The anatomy of a DQG certificate for silabenzene (C₅H₆Si), (10e, 10o)

The model geometry is planar C2v, with these bond lengths in Å: C1–C2, C1–C5 1.39; C2–C3, C4–C5 1.38; Si–C3, Si–C4 1.80; C1–H1 1.08; C2–H2, C5–H6 1.08; C3–H3, C4–H5 1.08; Si–H4 1.45. Angles: C5–C1–C2 126°, C3–C2–C1 126°, H2–C2–C1 116°, H3–C3–C2 118°. H is the Coulomb Hamiltonian of 10 electrons in the 10 natural orbitals of a ¹A₁ CASSCF/6-31G solution, with 20 inner orbitals (12 a₁, 1 b₁, 7 b₂) kept full. This finite model is defined by its integrals in double precision, and its lower bounds say nothing about the continuum.

Orbitals (C2v labels; main atomic weights):
1 (b₂): σ(C2–C3, C4–C5); C3/C4 2p 39%, C2/C5 2p 37%
2 (a₁): σ(C2–C3, C4–C5); C3/C4 2p 40%, C2/C5 2p 37%
3 (b₁): π(C–C, Si–C); C2/C5 2p 40%, C3/C4 2p 31%
4 (a₂): π(C2–C3, C4–C5); C3/C4 2p 52%, C2/C5 2p 48%
5 (b₁): π(C–C, Si–C); Si 3p 37%, C1 2p 33%, C3/C4 2p 21%
6 (b₁): π*(C–C, Si–C); Si 3p 43%, C1 2p 29%
7 (a₂): π*(C2–C3, C4–C5); C2/C5 2p 52%, C3/C4 2p 48%
8 (b₁): π*(C–C, Si–C); C2/C5 2p 39%, C3/C4 2p 30%
9 (b₂): σ*(C2–C3, C4–C5); C3/C4 2p 29%, C2/C5 2p 27%, C2/C5 2s 23%
10 (a₁): σ*(C2–C3, C4–C5); C2/C3/C4/C5 2p 58%, C2/C5 2s 20%

The determinant Φ with occupations |2222200000⟩ lies at −481.5929 hartree. E is H's lowest singlet eigenvalue, in millihartree (mEh) from there, and −E will be called the correlation energy. Which spin and symmetry blocks of the D, Q and G conditions carry the lower bound, and which squares hold its slack?

Energy bounds are rounded outwards (lower ones down, upper ones up). The gaps and percentages that follow come from the printed numbers, except the channels' shares in Φ and Ψ, which are rounded to add up to 100%.

⟨H⟩ is linear in the one- and two-electron density matrices (the moments), so its minimum under conditions that every state obeys is a lower bound, here certified in interval arithmetic. The minimizing moments are called the optimum. With annihilators a, occupations n = a†a and their total N, ⟨B†B⟩ ≥ 0 for any linear combination B of monomials aa (D), a†a† (Q) or a†a (G). For aaa (T1) or a†aa (T2), the three-electron terms cancel in ⟨B†B + BB†⟩ ≥ 0. T2′ is ⟨B†B + CC†⟩ ≥ 0, where C is of type a†aa and B adds single annihilators to it. The moments are spin-invariant, and obey the sum rules ⟨X(N − 10)⟩ = ⟨XS_z⟩ = 0 for X = 1 or a†a. So the 10 electrons form 15 singlet and 30 triplet pairs, as do the 10 holes. The singlet operators are P(p,q) = (a_p↑a_q↓ + a_q↑a_p↓)/√2, P(p,p) = a_p↑a_p↓ and C(p,q) = (a†_p↑a_q↑ + a†_p↓a_q↓)/√2, and the triplets are represented by R(p,q) = a_p↑a_q↑ and M(p,q) = a†_p↑a_q↓. Each condition thus splits into a singlet and a triplet channel, which are matrices with a row for each operator.

Full CI (4,956 ¹A₁ functions) gives a state Ψ with the leading weights |2222200000⟩ 0.858, |2222020000⟩ 0.033, |2221111000⟩ 0.030, |2220202000⟩ 0.013, |2212110100⟩ 0.013, |2211201100⟩ 0.012 and occupations 1.983, 1.983, 1.955, 1.907, 1.876, 0.124, 0.095, 0.043, 0.018, 0.017. Ψ proves E ≤ −124.959 and is numerically exact, so a lower bound's gap to that is its own slack. DQG gives E ≥ −147.1 in 0.7 s, a gap of 22.141 mEh, or 18% of the correlation energy.

The multipliers found write H − L = Σ w B†B, with L the bound and w ≥ 0 in mEh, up to the sum rules and the spin average. So in Φ the squares add up to −L = 147.1 mEh. These are the largest, with the leading terms of each normalized B (all such details are uncertified).
block | terms of B that annihilate Φ | its other terms | w | ⟨B†B⟩ in Φ | product
G singlet A₁ | 0.65 C(2,10) − 0.64 C(1,9) − 0.23 C(4,7) + … | −0.12 C(7,4) − 0.07 C(9,1) + 0.06 C(10,2) − 0.06 C(8,3) + 0.03 C(3,3) + … | 1230 | 0.028 | 34.4
G singlet B₂ | 0.67 C(1,10) − 0.66 C(2,9) − 0.19 C(4,8) + … | −0.09 C(8,4) − 0.09 C(7,3) + 0.06 C(10,1) − 0.06 C(9,2) + … | 1156 | 0.023 | 26.6
G singlet B₂ | 0.40 C(9,10) + 0.40 C(10,9) − 0.39 C(1,2) + … | 0.07 C(7,5) − 0.06 C(6,4) + … | 1639 | 0.0079 | 12.9
G triplet A₁ | 0.52 M(3,8) − 0.38 M(5,6) + 0.37 M(5,8) + … | 0.14 M(6,5) − 0.10 M(7,4) − 0.07 M(8,3) − 0.06 M(8,5) + 0.06 M(6,3) + … | 208 | 0.039 | 8.11
That is 56% of the sum.

In Ψ they add up to the gap, and the bound would be exact if every B annihilated Ψ. These are the largest there.
block | terms of B that annihilate Φ | its other terms | w | ⟨B†B⟩ in Ψ | product
G singlet B₂ | 0.40 C(9,10) + 0.40 C(10,9) − 0.39 C(1,2) + … | 0.07 C(7,5) − 0.06 C(6,4) + … | 1639 | 0.00086 | 1.41
G singlet A₁ | 0.49 C(4,7) − 0.33 C(3,5) + 0.31 C(6,8) + … | −0.17 C(5,5) + 0.15 C(1,1) + 0.14 C(2,2) − 0.12 C(3,3) + 0.07 C(6,5) + … | 368 | 0.0024 | 0.883
Q triplet A₁ | 0.56 R†(4,7) − 0.55 R†(5,6) + 0.50 R†(3,8) + … | none above 0.01 | 200 | 0.0043 | 0.860
G triplet A₁ | 0.57 M(6,8) + 0.43 M(3,5) − 0.34 M(5,8) + … | −0.04 M(6,3) + 0.04 M(8,5) + … | 118 | 0.0070 | 0.826
That is 18% of the sum.

Each channel's share of those two sums, over all its squares before rounding, and the bound without it:
channel | rows | in Φ | in Ψ | E ≥ without it | factor on the gap
D singlet | 55 | 9% | 8% | −150.9 | ×1.17
D triplet | 45 | < 1% | 7% | −148.3 | ×1.05
Q singlet | 55 | 9% | 7% | −151.1 | ×1.18
Q triplet | 45 | < 1% | 6% | −147.3 | ×1.01
G singlet | 100 | 63% | 47% | −1844 | ×77.6
G triplet | 100 | 19% | 25% | −166.1 | ×1.86

Without the G singlet, the optimum violates G, for example on orbitals 1, 2 [σ(C2–C3, C4–C5)]. Take B₁ = a†₁↑a₂↑ and B₂ = a†₁↓a₂↓.
rounded mean of | Ψ | optimum
B₁†B₁ = (1−n₁↑)n₂↑ = n₂↑ − n₁↑n₂↑ | 0.009 | −0.130
B₂†B₂ = (1−n₁↓)n₂↓ = n₂↓ − n₁↓n₂↓ | 0.009 | −0.130
B₁†B₂ = a†₂↑a₁↑a†₁↓a₂↓ = −a†₁↓a†₂↑a₂↓a₁↑ | 0.002 | −0.315
The last column's −0.130 for B₁ is already impossible, and the cross term makes it worse. For B = B₁ + B₂, ⟨B†B⟩ = −0.130 − 0.130 − 2×0.315 = −0.890, against 0.022 in Ψ.

Without the G triplet, the optimum violates G, for example on orbitals 3, 5 [π(C–C, Si–C)]. Take B₁ = a†₅↑a₃↓ and B₂ = a†₃↑a₅↓.
rounded mean of | Ψ | optimum
B₁†B₁ = n₃↓(1−n₅↑) = n₃↓ − n₃↓n₅↑ | 0.054 | 0.038
B₂†B₂ = (1−n₃↑)n₅↓ = n₅↓ − n₃↑n₅↓ | 0.015 | 0.000
B₁†B₂ = a†₃↓a₅↑a†₃↑a₅↓ = −a†₃↑a†₃↓a₅↓a₅↑ | −0.009 | −0.017
In the last column B₂ has a mean square of about zero, which by Cauchy–Schwarz leaves no room for such a cross term. For B = B₁ + 2B₂, ⟨B†B⟩ = 0.038 + 4×0.000 − 4×0.017 = −0.030, against 0.078 in Ψ.

Without the Q singlet, the optimum violates Q, for example on orbitals 1 [σ(C2–C3, C4–C5)], 5 [π(C–C, Si–C)] and 6 [π*(C–C, Si–C)]. Take B₁ = a†₆↑a†₆↓, B₂ = a†₅↑a†₅↓ and B₃ = a†₁↑a†₁↓.
rounded mean of | Ψ | optimum
B₁†B₁ = (1−n₆↑)(1−n₆↓) = 1 − n₆↑ − n₆↓ + n₆↑n₆↓ | 0.915 | 0.918
B₂†B₂ = (1−n₅↑)(1−n₅↓) = 1 − n₅↑ − n₅↓ + n₅↑n₅↓ | 0.039 | 0.035
B₃†B₃ = (1−n₁↑)(1−n₁↓) = 1 − n₁↑ − n₁↓ + n₁↑n₁↓ | 0.002 | 0.005
B₁†B₂ = a₆↓a₆↑a†₅↑a†₅↓ = a†₅↑a†₅↓a₆↓a₆↑ | −0.181 | −0.171
B₁†B₃ = a₆↓a₆↑a†₁↑a†₁↓ = a†₁↑a†₁↓a₆↓a₆↑ | −0.004 | −0.071
B₂†B₃ = a₅↓a₅↑a†₁↑a†₁↓ = a†₁↑a†₁↓a₅↓a₅↑ | 0.001 | −0.010
For B = B₁ + 3B₂ + 3B₃, the last column gives ⟨B†B⟩ = 0.918 + 9×0.035 + 9×0.005 − 6×0.171 − 6×0.071 − 18×0.010 = −0.354, against 0.192 in Ψ.

Without the D singlet, the optimum violates D, for example on orbitals 5 [π(C–C, Si–C)], 6 [π*(C–C, Si–C)] and 10 [σ*(C2–C3, C4–C5)]. Take B₁ = a₅↓a₅↑, B₂ = a₆↓a₆↑ and B₃ = a₁₀↓a₁₀↑.
rounded mean of | Ψ | optimum
B₁†B₁ = n₅↑n₅↓ | 0.915 | 0.916
B₂†B₂ = n₆↑n₆↓ | 0.039 | 0.038
B₃†B₃ = n₁₀↑n₁₀↓ | 0.002 | 0.002
B₁†B₂ = a†₅↑a†₅↓a₆↓a₆↑ | −0.181 | −0.179
B₁†B₃ = a†₅↑a†₅↓a₁₀↓a₁₀↑ | −0.001 | −0.039
B₂†B₃ = a†₆↑a†₆↓a₁₀↓a₁₀↑ | 0.001 | −0.014
For B = B₁ + 3B₂ + 3B₃, the last column gives ⟨B†B⟩ = 0.916 + 9×0.038 + 9×0.002 − 6×0.179 − 6×0.039 − 18×0.014 = −0.284, against 0.210 in Ψ.

Without the D triplet, the optimum violates D, for example on orbitals 1, 2 [σ(C2–C3, C4–C5)] and 9, 10 [σ*(C2–C3, C4–C5)]. Take B₁ = a₉↑a₁↑ and B₂ = a₁₀↑a₂↑.
rounded mean of | Ψ | optimum
B₁†B₁ = n₁↑n₉↑ | 0.0044 | 0.0019
B₂†B₂ = n₂↑n₁₀↑ | 0.0042 | 0.0015
B₁†B₂ = a†₁↑a†₉↑a₁₀↑a₂↑ | 0.0037 | 0.0035
In the last column the cross term's size exceeds the Cauchy–Schwarz limit √(0.0019×0.0015) = 0.0017. For B = B₁ − B₂, ⟨B†B⟩ = 0.0019 + 0.0015 − 2×0.0035 = −0.0036, against 0.0012 in Ψ.

Dropping a single symmetry block of G gives these lower bounds, and factors on the gap.
symmetry | rows | singlet | triplet
A₁ | 28 | −597 (×21.3) | −160.9 (×1.62)
A₂ | 24 | −151.4 (×1.19) | −147.2 (×1.00)
B₁ | 24 | −151.7 (×1.21) | −147.2 (×1.00)
B₂ | 24 | −1211 (×49.1) | −156.5 (×1.42)

Adding three-index channels to DQG, one at a time:
added | rows | E ≥ | gap closed | seconds
T1 doublet | 330 | −132.69 | 65% | 1.6
T1 quartet | 120 | −142.56 | 21% | 0.8
T2′ doublet | 1010 | −126.127 | 95% | 10
T2′ quartet | 450 | −134.46 | 57% | 3.0
all four | 1910 | −126.116 | 95% | 21